(s + p)⊗t₁ᵤ pseudo-Jahn–Teller model: bounds on ⟨N⟩

A level |s⟩ (σz = −1) and three degenerate levels |i⟩ (σz = +1) are mixed by three degenerate vibrations aᵢ. Their number of quanta, N = Σaᵢ†aᵢ, has no cut-off, and in units of one quantum
H = N + 0.1σz + 0.8Σᵢ(|s⟩⟨i| + |i⟩⟨s|)(aᵢ + aᵢ†).
Enclose ⟨N⟩ in the lowest of the states that H connects to |s⟩ with no quanta.

Bounds are rounded outwards (lower ones down, upper ones up), and pivots are rounded down. Widths come from the printed numbers.

Rotations and reflections leave one state for each N: (Σaᵢ†²)ʲ on the starting state for N = 2j, and Σaᵢ†|i⟩⟨s| on that for N = 2j+1. Raising an |s⟩ state gives Σaᵢaᵢ† = N + 3 as the squared norm, and lowering it gives N. In this chain d(n) = ⟨n|H|n⟩ and β(n) = ⟨n−1|H|n⟩², counting sites from 0.
d(2j) = 2j − 0.1, β(2j) = 0.64(2j).
d(2j+1) = (2j+1) + 0.1 = 2j + 1.1, β(2j+1) = 0.64(2j+3).
Thus d = −0.1, 1.1, 1.9, 3.1, 3.9, 5.1, 5.9, 7.1, … and β = 0, 1.92, 1.28, 3.2, 2.56, 4.48, 3.84, 5.76, ….

The lowest state is a trial state for H + εN, whose lowest level therefore obeys E(ε) ≤ E(0) + ε⟨N⟩. So E(0) is needed from above, and E(±ε) from below. The state ψ = (100, −80, 40, −19, 7, −3, 1) has Σψ² = 18420 and Σdψ² = −1000 + 7040 + 3040 + 1119.1 + 191.1 + 45.9 + 5.9 = 10442, and the links subtract 2(8000√1.92 + 3200√1.28 + 760√3.2 + 133√2.56 + 21√4.48 + 3√3.84) ≥ 32656.3, so ⟨H⟩ ≤ (10442 − 32656.3)/18420 ≤ −1.2059. Its own value of N, (6400 + 3200 + 1083 + 196 + 45 + 6)/18420 ≈ 0.593, is no bound.

For ε = 0.05, d(2j) = 2.1j − 0.1 and d(2j+1) = 2.1j + 1.15. For any weight q > 0, a link can lower the energy by at most qψ(n)² + (β/q)ψ(n−1)², by a completed square. So H ≥ diag R, with R(n) = d(n) − q(n) − β(n+1)/q(n+1) and q(0) = 0. The weights q(2j) = 0.64(2j) and q(2j+1) = 0.64(2j+3) give
R(2j) = 2.1j − 0.1 − 0.64(2j) − 1 = 0.82j − 1.1,
R(2j+1) = 2.1j + 1.15 − 0.64(2j+3) − 1 = 0.82j − 1.77.
Beyond site 6, R(n) ≥ R(7) = 0.69 ≥ x = −1.1774, so there the pivots of H − x, eliminated inwards by p(n) = d(n) − x − β(n+1)/p(n+1), are at least q(n). From q(7) = 5.76, rounding down:
p(6): 7.3774 − 5.76/5.76 → 6.3774
p(5): 6.5274 − 3.84/6.3774 → 5.9252
p(4): 5.2774 − 4.48/5.9252 → 4.5213
p(3): 4.4274 − 2.56/4.5213 → 3.8611
p(2): 3.1774 − 3.2/3.8611 → 2.3486
p(1): 2.3274 − 1.28/2.3486 → 1.7823
p(0): 1.0774 − 1.92/1.7823 → 0.0001
All are positive, so E(0.05) ≥ −1.1774.

For ε = −0.05, d(2j) = 1.9j − 0.1 and d(2j+1) = 1.9j + 1.05. The same q gives R(2j) = 0.62j − 1.1 and R(2j+1) = 0.62j − 1.87. Beyond site 6, R(n) ≥ R(7) = −0.01 ≥ x = −1.2371, and from q(7) = 5.76:
p(6): 6.8371 − 5.76/5.76 → 5.8371
p(5): 6.0871 − 3.84/5.8371 → 5.4292
p(4): 4.9371 − 4.48/5.4292 → 4.1119
p(3): 4.1871 − 2.56/4.1119 → 3.5645
p(2): 3.0371 − 3.2/3.5645 → 2.1393
p(1): 2.2871 − 1.28/2.1393 → 1.6887
p(0): 1.1371 − 1.92/1.6887 → 0.0001
So E(−0.05) ≥ −1.2371.

Hence ⟨N⟩ ≥ (−1.1774 + 1.2059)/0.05 = 0.57 and ⟨N⟩ ≤ (−1.2059 + 1.2371)/0.05 = 0.624. With more digits in the energies, and ⟨N⟩ ≈ 0.596 as the scale:
last site kept | ε | lower | upper | width/⟨N⟩
3 | ±0.1 | 0.38 | 0.87 | 0.82
3 | ±0.01 | −1.36 | 2.60 | 6.6
3 | ±0.001 | −19.2 | 20.4 | 66
6 | ±0.1 | 0.558 | 0.642 | 0.14
6 | ±0.01 | 0.588 | 0.604 | 0.027
6 | ±0.001 | 0.561 | 0.631 | 0.12
11 | ±0.1 | 0.558 | 0.642 | 0.14
11 | ±0.01 | 0.5920 | 0.6003 | 0.014
11 | ±0.001 | 0.59569 | 0.59651 | 0.0014

The curvature −E″(0) ≈ 0.81 adds about 0.81|ε| to the width at small ε, while errors in the energies are divided by |ε|. From the row with last site 11 and ε = ±0.001, 0.59569 ≤ ⟨N⟩ ≤ 0.59651.